The number of promoted electrons in SeH from energy bounds alone

SeH has a bond of 1.47 Å, with z pointing from Se to H. Ĥ is the Coulomb Hamiltonian of 7 electrons (28 more are frozen) in 7 orbitals: 7σ² 8σ² 4π³ of Hartree–Fock (ROHF) in cc-pVTZ, and the 3 virtual combinations with the largest summed exchange integrals with them. Its rounded integrals define a finite-basis problem, not the continuum one. Energies are in mEh, with totals counted from E(ROHF) = −2400.450 Eh. The spin-averaged Fock levels are 7σ −890 (84% on Se), 8σ −512 (66% on Se), 4π −363/−210, 9σ 608 and 2δ 954. Percentages are uncertified weights of orbitals on atoms and, below, of vectors in excitations i → a of the ROHF determinant (only the largest are listed).

ψ is the lowest of 190 ²B₂ states (in C₂v), and A is the number of promoted electrons, the total occupation of the orbitals that ROHF leaves empty. Operators are projected on these states. Enclose ⟨A⟩ in ψ from the concavity of the lowest energy of Ĥ + λA, using a sharp floor under the second level and these trial states, found anew at each λ in fixed orbitals: Ritz vectors in the Hartree–Fock determinant's Krylov spaces. Bounds are rounded outwards. Widths are taken from the printed bounds; other table entries, intermediate steps and diagnostics use unrounded values.

As exceptions, the worked example's bounds on ⟨A⟩, its δ, each λ* and ratios quoted in the text come from the printed numbers. The Ritz bound U is rounded up, and Temple's L down.

The ROHF value is 0. A's spectrum lies between A₋ = 0 and A₊ = 6. With ψ as a trial state, the lowest ²B₂ level of Ĥ + λA obeys E₀(λ) ≤ E₀(0) + λ⟨A⟩. So ⟨A⟩ is enclosed by a Ritz bound U ≥ E₀(0) and Temple's L = E − σ²/(β − E) ≤ E₀(±λ), where E and σ are a trial state's mean energy and spread. β is the second level (at λ = 0, 95% 8σ → 9σ) rounded down, and is proved by an untimed Cholesky factorization after lifting the lowest state. λ is in mEh.

Krylov 4 (4 functions) has U = −36.215. At λ = 100, L = −33.1554 − 9.9176²/(746 + 33.1554) ≈ −33.282, so ⟨A⟩ ≥ (−33.282 + 36.215)/100 ≈ 0.0293. At λ = −50, L = −37.9836 − 10.942²/(592 + 37.9836) ≈ −38.174, so ⟨A⟩ ≤ (−36.215 + 38.174)/50 ≈ 0.0392.
λ | E | σ | β | L | ⟨A⟩
−200 | −44.615 | 13.0 | 437 | −44.966 | ≤ 0.0438
−100 | −39.947 | 11.5 | 540 | −40.174 | ≤ 0.0396
−50 | −37.984 | 10.9 | 592 | −38.174 | ≤ 0.0392
−20 | −36.901 | 10.7 | 623 | −37.075 | ≤ 0.0430
−10 | −36.555 | 10.6 | 633 | −36.723 | ≤ 0.0508
0 | −36.216 | 10.5 | 643 | −36.379 | –
20 | −35.556 | 10.4 | 664 | −35.711 | ≥ 0.0252
50 | −34.614 | 10.2 | 694 | −34.757 | ≥ 0.0291
100 | −33.155 | 9.92 | 746 | −33.282 | ≥ 0.0293
200 | −30.594 | 9.51 | 848 | −30.698 | ≥ 0.0275
500 | −24.900 | 8.72 | 1153 | −24.965 | ≥ 0.0225

Summed over excited states, the uncertified curvature −E₀″(0) is χ = 2×0.0521²/1445 (68% 7σ → 2δ) + 2×0.138²/1607 (54% 8σ² → 9σ²) + 2×0.0596²/1641 (51% 4π² → 9σ 2δ) + 2×0.125²/2107 (84% 4π² → 2δ²) + … ≈ 6.69×10⁻⁵. If the uncertainty δ = U − L(0) = 0.164 and χ stayed constant, ±λ would give a width of 2δ/λ + χλ, which is least, 0.0094, at λ* = √(0.328/(6.69×10⁻⁵)) ≈ 70. Of the actual 0.0099, rounding aside, about 49% comes from curvature, 35% from the errors of L and the rest from the error of U.

For each trial space, trying round λ in a range set by λ*, the excitation gap and A's spread, and with the width in units of 0.0337, the distance from ROHF's 0 to the uncertified true 0.0337:
trial | dimension | ms each | δ | λ* | best λ tried | lower | upper | width
ROHF | 1 | <0.1 | 100 | 1700 | 2000, −200 | A₋ | 0.76 | 23
Krylov 2 | 2 | 0.4 | 6.9 | 450 | 500, −200 | 0.015 | 0.100 | 2.5
Krylov 4 | 4 | 0.7 | 0.16 | 70 | 100, −50 | 0.0293 | 0.0392 | 0.29
Krylov 6 | 6 | 1 | 0.014 | 20 | ±20 | 0.0323 | 0.0352 | 0.086
Krylov 8 | 8 | 1 | 0.0013 | 6.2 | ±5 | 0.03331 | 0.03417 | 0.026

From Krylov 4 to Krylov 8, δ shrinks 120-fold and the width 12-fold. The largest changes of occupation from ROHF are 7σ −0.009, 8σ −0.014, 4π −0.010, 9σ +0.017 and 2δ +0.017 (uncertified).

Varying Se–H, with new orbitals but λ kept near its best value above, Krylov 8 gives:
Se–H | ROHF value | β − U | δ | λ | lower | upper
1.47 Å | 0 | 679 | 0.0013 | ±5 | 0.03331 | 0.03417
1.70 Å | 0 | 510 | 0.0066 | ±10 | 0.0415 | 0.0440
2.00 Å | 0 | 359 | 0.059 | ±20 | 0.056 | 0.067
2.40 Å | 0 | 237 | 0.47 | ±50 | 0.083 | 0.132

So ⟨A⟩ rises at each step from 1.47 Å to 2.40 Å.